Cutting planes from counting electrons and coupling spins: 10 electrons in 8 orbitals of the triplet [C]=CS

The triplet C₂H₂S (SMILES [C]=CS, with its heavy atoms numbered from the left). Bond lengths in Å: C1–C2 1.29; C2–S 1.85. We keep 10 electrons in 8 localized ROHF/cc-pVDZ orbitals of the triplet, and freeze the other 20. Filled in the mean field: 1 = σ(C2–S), 2 = sp(S), 3 = sp(C1), 4 = π(C2–S). Half filled: 5 = p(C1) + p(C2) − p(S), 6 = p(C1). Empty: 7 = π*(C1–C2), 8 = σ*(C2–S).

H = Σ h_pq E_pq + ½ Σ (pq|rs)(E_pq E_rs − δ_qr E_ps), where E_pq = a_p†a_q + b_p†b_q, and a and b annihilate up and down electrons. Our bounds are for this finite model, defined by these rounded integrals, with h_pq = h_qp, (pq|rs) = (qp|rs) = (rs|pq) and all others zero. Repulsion integrals under 15 were replaced by their mean field. All energies are in millihartree.
h11 = −3909, h22 = −3491, h33 = −3033, h44 = −3254, h55 = −3200, h66 = −3031, h77 = −2950, h88 = −3122, h12 = −207, h13 = 17, h15 = 1, h16 = 45, h18 = −29, h24 = 26, h26 = 93, h28 = 177, h34 = 11, h35 = −21, h37 = 28, h38 = 11, h45 = −37, h46 = 1, h47 = 53, h56 = −1, h57 = 38, h58 = −2, h68 = −126, h78 = 19
(11|11) = 593, (11|22) = 360, (11|33) = 236, (11|44) = 396, (11|55) = 368, (11|66) = 297, (11|77) = 338, (11|88) = 506, (22|22) = 579, (22|33) = 150, (22|44) = 418, (22|55) = 240, (22|66) = 195, (22|77) = 192, (22|88) = 352, (33|33) = 622, (33|44) = 187, (33|55) = 344, (33|66) = 482, (33|77) = 477, (33|88) = 263, (44|44) = 420, (44|55) = 285, (44|66) = 229, (44|77) = 243, (44|88) = 363, (55|55) = 424, (55|66) = 368, (55|77) = 430, (55|88) = 377, (66|66) = 495, (66|77) = 446, (66|88) = 312, (77|77) = 515, (77|88) = 357, (88|88) = 487
(12|12) = 21, (14|14) = 32, (16|16) = 26, (18|18) = 119, (24|24) = 64, (28|28) = 37, (35|35) = 24, (36|36) = 69, (37|37) = 70, (45|45) = 56, (47|47) = 17, (48|48) = 18, (57|57) = 110, (58|58) = 15, (67|67) = 18, (68|68) = 39
(11|12) = 36, (11|16) = −40, (11|18) = 53, (11|26) = −18, (11|28) = −56, (11|38) = −15, (11|47) = −31, (11|57) = −79, (11|68) = 48, (22|16) = −52, (22|18) = −77, (22|26) = 29, (22|45) = −82, (22|47) = 17, (22|57) = −42, (22|68) = 61, (33|16) = 51, (33|18) = 29, (33|26) = −23, (33|35) = 23, (33|37) = −20, (33|38) = 19, (33|45) = 54, (33|57) = 119, (33|68) = −90, (44|12) = 19, (44|16) = −39, (44|18) = −36, (44|28) = −21, (44|45) = −52, (44|57) = −47, (44|68) = 45, (55|16) = 24, (55|18) = 74, (55|26) = −17, (55|28) = −24, (55|45) = 64, (55|47) = −26, (55|57) = −21, (66|16) = 49, (66|18) = 33, (66|26) = −24, (66|45) = 51, (66|57) = 77, (66|68) = −70, (77|16) = 42, (77|18) = 77, (77|26) = −23, (77|28) = −22, (77|45) = 78, (77|57) = 47, (77|68) = −51, (88|12) = 16, (88|16) = −18, (88|18) = 70, (88|28) = −37, (88|45) = 21, (88|47) = −29, (88|57) = −71, (88|68) = 34
(12|28) = −25, (14|24) = 20, (16|18) = 27, (16|45) = 24, (16|57) = 19, (16|68) = −24, (18|45) = 57, (18|47) = −30, (18|57) = −36, (24|25) = −29, (35|37) = 33, (35|57) = 16, (36|38) = −26, (45|47) = −20, (45|68) = −19, (47|57) = 33, (57|68) = −43

How far can a lower bound on the energy E of the lowest triplet be raised by linear inequalities that can be derived by hand, with no new matrix conditions? The variational 2-RDM (two-electron reduced density matrix) lower bound, or bootstrap, is a semidefinite program. Its unknowns are the one- and two-body moments (expectation values), and it minimizes ⟨H⟩ under conditions that the true state meets. The moments that it finds, the minimizer, need not be those of any state. They can be taken real, and averaged over spin rotations. For an open shell, averaging over rotations makes the program smaller but the bound weaker. We start with the sum rules ⟨N⟩ = 10, ⟨E_pq N⟩ = 10⟨E_pq⟩ and ⟨S²⟩ = 2, and with ⟨O†O⟩ ≥ 0 for every O that removes two electrons (the P condition), adds two (Q) or moves one (G). At each step we try several further conditions, and keep the cheapest that gains at least three quarters as much as the best.

For orbital 1, say, n1 = E11, m1 = 2 − n1, q1 = n1 − 1, S1 is its spin, and z1, s1 and d1 project on zero, single and double occupation. A configuration lists the number of electrons in each orbital. The upper bound comes from a truncated configuration-interaction (CI) trial state, here multireference CISD (up to two electrons moved from 22221100 or 22122100), at −19607.592. Its main configurations, with their weights rounded down, are 22221100 88.7%, 22122100 3.3%, 22212100 1.7%, 22121110 1.3%, 12212101 0.82%, 22021120 0.70%. We build several such states with the help of full CI, which is affordable here, and pick one with a small error. Full CI also guides the search, by showing how much is left to gain. Numbers are computed in floating point unless they are called proved. Proved bounds are rounded outwards. Unproved energies and gains can be off by 1 in their last digit, as we round them so that they add up. Working uses the printed numbers, an expectation value given without working uses the unrounded moments, and a 0 may be a small number rounded.

Step 1. P, Q and G give −19640.340, which leaves a gap of 32.748. We show a few of the moments, rounded, in units of 10⁻³. We mostly pick ones that differ a lot from the trial state's, or that a test below depends on.
moment | meaning | trial state | minimizer
d7 | π*(C1–C2) doubly occupied | 10 | 56
q5 | excess electrons in orbital 5 | 63 | 252
s5 | orbital 5 singly occupied | 922 | 721
q5n7 | excess electrons in orbital 5 times electrons in π*(C1–C2) | −6 | −79
S3·S5 | spin correlation of sp(C1) and orbital 5 | −7 | 26
S3·S7 | spin correlation of sp(C1) and π*(C1–C2) | 3 | 27
E75² | a pair from orbital 5 to π*(C1–C2) | −19 | −188
Against the trial state, the minimizer changes the terms of H that move no electrons by +56.54. Among the others, it saves most on moving a pair from orbital 5 to π*(C1–C2) (−18.51), then an electron from orbital 5 to π*(C1–C2) (−15.61), then an electron from σ(C2–S) to σ*(C2–S) (−7.35).

To find the numbered tests, we scan thousands of simple inequalities at the minimizer, and pick a few that it breaks, favouring short ones with a large estimated gain.

(1) While sp(C1) holds one electron, the other orbitals have spin ½ or 3/2, to make 1 in all. Then S3·S = ½(S² + S3² − (S − S3)²) is 1 or −½. So S3·S ≤ s3.
⟨S3·S⟩ = ⟨¾ s3 + S1·S3 + S2·S3 + S3·S4 + S3·S5 + S3·S6 + S3·S7 + S3·S8⟩ = ¾(126) + 10 + 0 + 5 + 26 + 34 + 27 + 8 = 204.5
⟨s3 − S3·S⟩ = 126 − 204.5 = −78.5, which is impossible. The trial state gives 4.4.

(2) The spin of sp(C1) can couple to π*(C1–C2) only while that holds one electron, and S3·S7 is −¾ in a singlet and ¼ in a triplet. So S3·S7 ≤ ¼ s7.
⟨¼ s7 − S3·S7⟩ = ¼(44) − 27 = −16, which is impossible. The trial state gives 2.8. Mixing in 16/18.8 ≈ 85% of the trial state would repair it, so alone it can close at most that much of the gap.

(3) An odd number of electrons in sp(S) and π*(C1–C2) leaves a net spin. With Y = m2 + 2 q5 + n7 − 1 and T = S2 − S7, Y + 2Tz is odd, so its square is at least 1, and averaging over rotations gives 3Y² + 4T² ≥ 3.
⟨Y²⟩ = ⟨5 − m2 − 4 q5 − n7 + 2 z2 − 4 s5 + 2 d7 + 4 m2q5 + 2 m2n7 + 4 q5n7⟩ = 5000 − 5 − 4(252) − 156 + 2(1) − 4(721) + 2(56) + 4(2) + 2(2) + 4(−79) = 757
⟨T²⟩ = ⟨¾ s2 + ¾ s7 − 2 S2·S7⟩ = ¾(3) + ¾(44) − 2(0) ≈ 35
⟨3Y² + 4T² − 3⟩ = 3(757) + 4(35) − 3000 = −589, which is impossible. The trial state gives 122. So alone it can close at most 589/711 ≈ 83% of the gap.

A triangle inequality says that the probabilities of an occupation pattern on three spin orbitals and of its opposite have a nonnegative sum.
A condition's cost is its number of Lagrange multipliers: one for an equation or inequality, and r(r + 1)/2 for each spin block with r rows, which makes 6304 for P, Q and G. Its gain is the rise in the bound when we add it and solve again.
condition | cost | gain
(1) alone | 1 | 3.506
(2) alone | 1 | 1.990
(3) alone | 1 | 1.406
(1) for every choice of orbitals | 8 | 3.709
(2) for every choice of orbitals | 56 | 2.254
(3) for every choice of orbitals | 336 | 1.525
all triangle inequalities | 1120 | 1.902
We keep (1) alone, and the gap falls to 29.242.

Step 2.
moment | meaning | trial state | minimizer
m3 | holes in sp(C1) | 72 | 237
q5 | excess electrons in orbital 5 | 63 | 213
q6 | excess electrons in p(C1) | −5 | −41
q6n7 | excess electrons in p(C1) times electrons in π*(C1–C2) | −4 | 44
E75 | an electron from orbital 5 to π*(C1–C2) | 35 | 115

(4) An orbital that is empty or doubly occupied acts as a spin ½ (Anderson's pseudospin), which adding a pair flips. W = ¼[(n6 − 1)(n7 − 1) − (E67² + E76²)] is a product of the pseudospins of p(C1) and π*(C1–C2). It is ¼ or −¾ if neither is singly occupied, and otherwise 0. So W ≤ ¼(1 − s6).
⟨¼(1 − s6) − W⟩ = ⟨¼ + ¼ q6 − ¼ s6 − ¼ q6n7 + ½ E76²⟩ = 250 + ¼(−41) − ¼(954) − ¼(44) + ½(1) = −9.25, which is impossible. The trial state gives 2.9. So alone it can close at most 9.25/12.15 ≈ 76% of the gap.

(5) An odd number of electrons in sp(S) and π*(C1–C2) leaves a net spin. With Y = m2 − 2 q5 − n7 + 1 and T = S2 − S7, Y + 2Tz is odd, so 3Y² + 4T² ≥ 3.
⟨Y²⟩ = ⟨5 + 3 m2 − 4 q5 − n7 + 2 z2 − 4 s5 + 2 d7 − 4 m2q5 − 2 m2n7 + 4 q5n7⟩ = 5000 + 3(4) − 4(213) − 124 + 2(1) − 4(769) + 2(46) − 4(1) − 2(2) + 4(−64) = 790
⟨T²⟩ = ⟨¾ s2 + ¾ s7 − 2 S2·S7⟩ = ¾(2) + ¾(32) − 2(0) = 25.5
⟨3Y² + 4T² − 3⟩ = 3(790) + 4(25.5) − 3000 = −528, which is impossible. The trial state gives 128. So alone it can close at most 528/656 ≈ 80% of the gap.

(6) X = q5 + n7 − m4, the electrons in π(C2–S), orbital 5 and π*(C1–C2) less 3, takes integer values, so X² ≥ X.
⟨X⟩ = ⟨q5 + n7 − m4⟩ = 213 + 124 − 68 = 269
⟨X²⟩ = ⟨1 + m4 + n7 + 2 z4 − s5 + 2 d7 − 2 m4q5 − 2 m4n7 + 2 q5n7⟩ = 1000 + 68 + 124 + 2(3) − 769 + 2(46) − 2(36) − 2(41) + 2(−64) = 239
⟨½X(X − 1)⟩ = ½(239) − ½(269) = −15, which is impossible. The trial state gives 10.9. So alone it can close at most 15/25.9 ≈ 58% of the gap.

condition | cost | gain
(4) alone | 1 | 0.466
(5) alone | 1 | 1.148
(6) alone | 1 | 0.179
(2) alone | 1 | 0.719
(4) for every choice of orbitals | 56 | 0.466
(6) for every choice of orbitals | 56 | 0.245
(2) for every choice of orbitals | 56 | 0.799
(5) for every choice of orbitals | 168 | 1.297
We keep (5) alone, and the gap falls to 28.094.

Step 3.
moment | meaning | trial state | minimizer
d7 | π*(C1–C2) doubly occupied | 10 | 43
m3 | holes in sp(C1) | 72 | 225
s5 | orbital 5 singly occupied | 922 | 780
S6·S7 | spin correlation of p(C1) and π*(C1–C2) | 4 | 18
E75 | an electron from orbital 5 to π*(C1–C2) | 35 | 114

(7) The spin of p(C1) can couple to π*(C1–C2) only while that holds one electron. So S6·S7 ≤ ¼ s7.
⟨¼ s7 − S6·S7⟩ = ¼(31) − 18 = −10.25, which is impossible. The trial state gives 1.9. So alone it can close at most 10.25/12.15 ≈ 84% of the gap.

(8) W = S5·S7 − 3 S3·S7 vanishes unless π*(C1–C2) has an unpaired electron. If only orbital 5 has one too, W ≥ −¾, and if only 3 has, W ≥ −¾. If both have, W is −½ in the quartet and ½ ± ½√13 in the doublets. So, rounding down, W ≥ −(11/8) s7.
⟨(11/8) s7 + S5·S7 − 3 S3·S7⟩ = (11/8)(31) + (−17) − 3(16) ≈ −22.4, which is impossible. The trial state gives 17.4. So alone it can close at most 22.4/39.8 ≈ 56% of the gap.

condition | cost | gain
(7) alone | 1 | 0.362
(8) alone | 1 | 0.251
(2) alone | 1 | 0.586
(7) and (8) | 2 | 0.473
(7) for every choice of orbitals | 56 | 0.919
(2) for every choice of orbitals | 56 | 0.919
(8) for every choice of orbitals | 336 | 0.280
We keep (7) for every choice of orbitals, and the gap falls to 27.175.

Step 4.
moment | meaning | trial state | minimizer
m3 | holes in sp(C1) | 72 | 209
q6 | excess electrons in p(C1) | −5 | −35
s5 | orbital 5 singly occupied | 922 | 787
q6n7 | excess electrons in p(C1) times electrons in π*(C1–C2) | −4 | 37
E75 | an electron from orbital 5 to π*(C1–C2) | 35 | 114
Against the trial state, the minimizer changes the terms of H that move no electrons by +54.42. Among the others, it saves most on moving an electron from orbital 5 to π*(C1–C2) (−17.15), then a pair from orbital 5 to π*(C1–C2) (−10.82), then an electron from σ(C2–S) to σ*(C2–S) (−6.99).

(9) W = ¼[(n6 − 1)(n7 − 1) + (E67² + E76²)] is a product of the pseudospins of p(C1) and π*(C1–C2). It is ¼ or −¾ if neither is singly occupied, and otherwise 0. So W ≤ ¼(1 − s6).
⟨¼(1 − s6) − W⟩ = ⟨¼ + ¼ q6 − ¼ s6 − ¼ q6n7 − ½ E76²⟩ = 250 + ¼(−35) − ¼(959) − ¼(37) − ½(0) = −7.75, which is impossible. The trial state gives 3. So alone it can close at most 7.75/10.75 ≈ 72% of the gap.

(10) An odd number of electrons in sp(S) and π*(C1–C2) leaves a net spin. With Y = m2 − 2 q6 + n7 − 1 and T = S2 − S7, Y + 2Tz is odd, so 3Y² + 4T² ≥ 3.
⟨Y²⟩ = ⟨5 − m2 + 4 q6 − n7 + 2 z2 − 4 s6 + 2 d7 − 4 m2q6 + 2 m2n7 − 4 q6n7⟩ = 5000 − 4 + 4(−35) − 116 + 2(1) − 4(959) + 2(37) − 4(1) + 2(2) − 4(37) = 832
⟨T²⟩ = ⟨¾ s2 + ¾ s7 − 2 S2·S7⟩ = ¾(3) + ¾(42) − 2(0) ≈ 34
⟨3Y² + 4T² − 3⟩ = 3(832) + 4(34) − 3000 = −368, which is impossible. The trial state gives 139. So alone it can close at most 368/507 ≈ 73% of the gap.

condition | cost | gain
(9) alone | 1 | 0.303
(10) alone | 1 | 0.484
(2) alone | 1 | 0.000
(9) and (10) | 2 | 0.485
(9) for every choice of orbitals | 56 | 0.303
(2) for every choice of orbitals | 56 | 0.000
(10) for every choice of orbitals | 336 | 0.484
all triangle inequalities | 1120 | 0.839
The last addition has cut the gain of (2) from 0.586 to 0.000. We keep all triangle inequalities, and the gap falls to 26.336.

One more scan finds no promising inequality that differs much from the earlier tests, so we stop.

Erdahl's T1 condition is ⟨O†O + OO†⟩ ≥ 0 for any sum O of products of three annihilators. The three-body terms cancel. T2 is like T1, but for products of a creator followed by two annihilators. T2′ extends T2 by letting each of its two squares add its own single annihilators, on any of the same orbitals, to O.
These four additions cost 1178, and close 20% of the gap. Leaving out each addition in turn would lose 1.764, 0.000, 1.396 and 0.839. So (5) could now be dropped. For comparison, P, Q and G would leave 16.728 with all of T1 at a cost of 15792, or 10.832 with all of T2′ at a cost of 164856. On top of all of T2′, our inequalities would still gain 2.277, so it doesn't imply them all.

For the member of the multiplet with Sz = S, which S₊ annihilates, instead of the average over rotations, P, Q and G alone would cost 18200 and leave an energy gap of 8.750.

For the conditions that we kept, the Lagrange multipliers write H as a constant plus terms with nonnegative expectation values (a sum-of-squares certificate, too long to print). Rounding them and the trial state, checking in exact arithmetic and rounding the result outwards proves −19633.929 ≤ E ≤ −19607.592.
Evaluating the certificate in the trial state shows where the remaining gap is, rounded so as to add up: 2.026 in P, 5.530 in Q, 17.207 in G, 0.246 in (1), 0.552 in (7) for every choice of orbitals and 0.775 in all triangle inequalities. The other condition has under 0.001. Full CI gives −19609.649, so 2.057 of the gap is the trial state's own error.